Two unequal rooms joined by one door

The hard box 0 < x < 20, 0 < y < 10 has a thin hard wall at x = 13, open for 0 < y < 7. Bound the lowest levels of the continuum −∇².

Bounds, including those on the lowest level's shift, are rounded outwards (lower ones down, upper ones up). Gaps, percentages and the shift come from the printed numbers.

Without the wall, the first levels are π²/80 = 0.1234 and π²/50 = 0.1974. With the door shut, the first is 269π²/16900 = 0.157096. At energy E, the mode sin qy with q = mπ/10 has κ = √(q² − E), and with unit value at the wall and zero at both ends, its slope drops there by D = κ(coth 13κ + coth 7κ).

Weinstein's method lowers the levels by relaxing ψ = 0 on the wall to the single condition ∫gψ dy = 0. Take g = 6 on (7, 7.25) and 1 on (7.25, 10), so that G = ∫g sin qy dy = [6 cos(7q) − 5 cos(29q/4) − cos(10q)]/q. At E = 0.138:

m | κ | D | G | G²/D ≤
1 | 0.19825i | −0.2765 | 2.2935 | −19.02
2 | 0.5067 | 1.014 | −3.298 | 10.73
3 | 0.8662 | 1.732 | 2.592 | 3.88
4 | 1.2005 | 2.401 | −0.874 | 0.32
5 | 1.526 | 3.052 | −0.581 | 0.12
6 | 1.848 | 3.696 | 0.840 | 0.20
7 | 2.1675 | 4.335 | 0.071 | 0.01
8 | 2.4857 | 4.971 | −1.270 | 0.33
9 | 2.803 | 5.606 | 1.7397 | 0.54
10 | 3.1196 | 6.239 | −1.103 | 0.20

The later terms add at most 1.67, for a total of at most −1.02. A negative total means that the constraint removes the one level below E, so λ₁ ≥ 0.138. From above, let ψ solve −∇²ψ = Eψ in each room. Across the door it is piecewise linear, with 0 at the ends and 2 at 3.5 and 1 at 6.5. Its transform is F = [19/21 sin(7q/2) + 5/3 sin(13q/2) − 2 sin(7q)]/q². At E = 0.141:

m | κ | D | F | F²D ≤
1 | 0.20568i | −0.3801 | 6.820 | −17.67
2 | 0.5038 | 1.008 | 3.257 | 10.70
3 | 0.8644 | 1.729 | −1.149 | 2.29
4 | 1.199 | 2.398 | −0.286 | 0.20
5 | 1.5253 | 3.051 | 0.074 | 0.02
6 | 1.847 | 3.694 | −0.397 | 0.59
7 | 2.167 | 4.334 | 0.397 | 0.69
8 | 2.485 | 4.970 | 0.230 | 0.27
9 | 2.8024 | 5.605 | −0.3484 | 0.69
10 | 3.119 | 6.238 | 0.077 | 0.04

The later terms add at most 1.46, for a total of at most −0.72. This has the sign of ∫|∇ψ|² − Eψ², so λ₁ ≤ 0.141. With several functions of each kind the sums become matrices, whose negative eigenvalues count the levels. The first row below starts afresh, with a constant g on each piece of wall and a single hat function in each door, and later rows subdivide these, most finely near the wall's tips.

functions g, ψ | λ₁ | λ₂ | λ₃ | λ₄ | λ₁'s gap/shift | time
1, 1 | 0.1357 to 0.1442 | 0.210 to 0.227 | 0.3211 to 0.3216 | 0.4408 to 0.4471 | 48% | 0.1 s
4, 3 | 0.1390 to 0.1404 | 0.2155 to 0.2184 | 0.3212 to 0.3214 | 0.4419 to 0.4453 | 7.9% | 90 ms
8, 7 | 0.13924 to 0.13947 | 0.2159 to 0.2164 | 0.3212 to 0.3213 | 0.4420 to 0.4425 | 1.3% | 0.2 s
16, 15 | 0.139298 to 0.139324 | 0.2160 to 0.2161 | 0.3212 to 0.3213 | 0.4420 to 0.4421 | 0.15% | 0.3 s

The shift of λ₁ from the shut room is 0.01777 to 0.01780, and the table divides by the first. That is 53% of what removing the wall would give, with 70% of it open.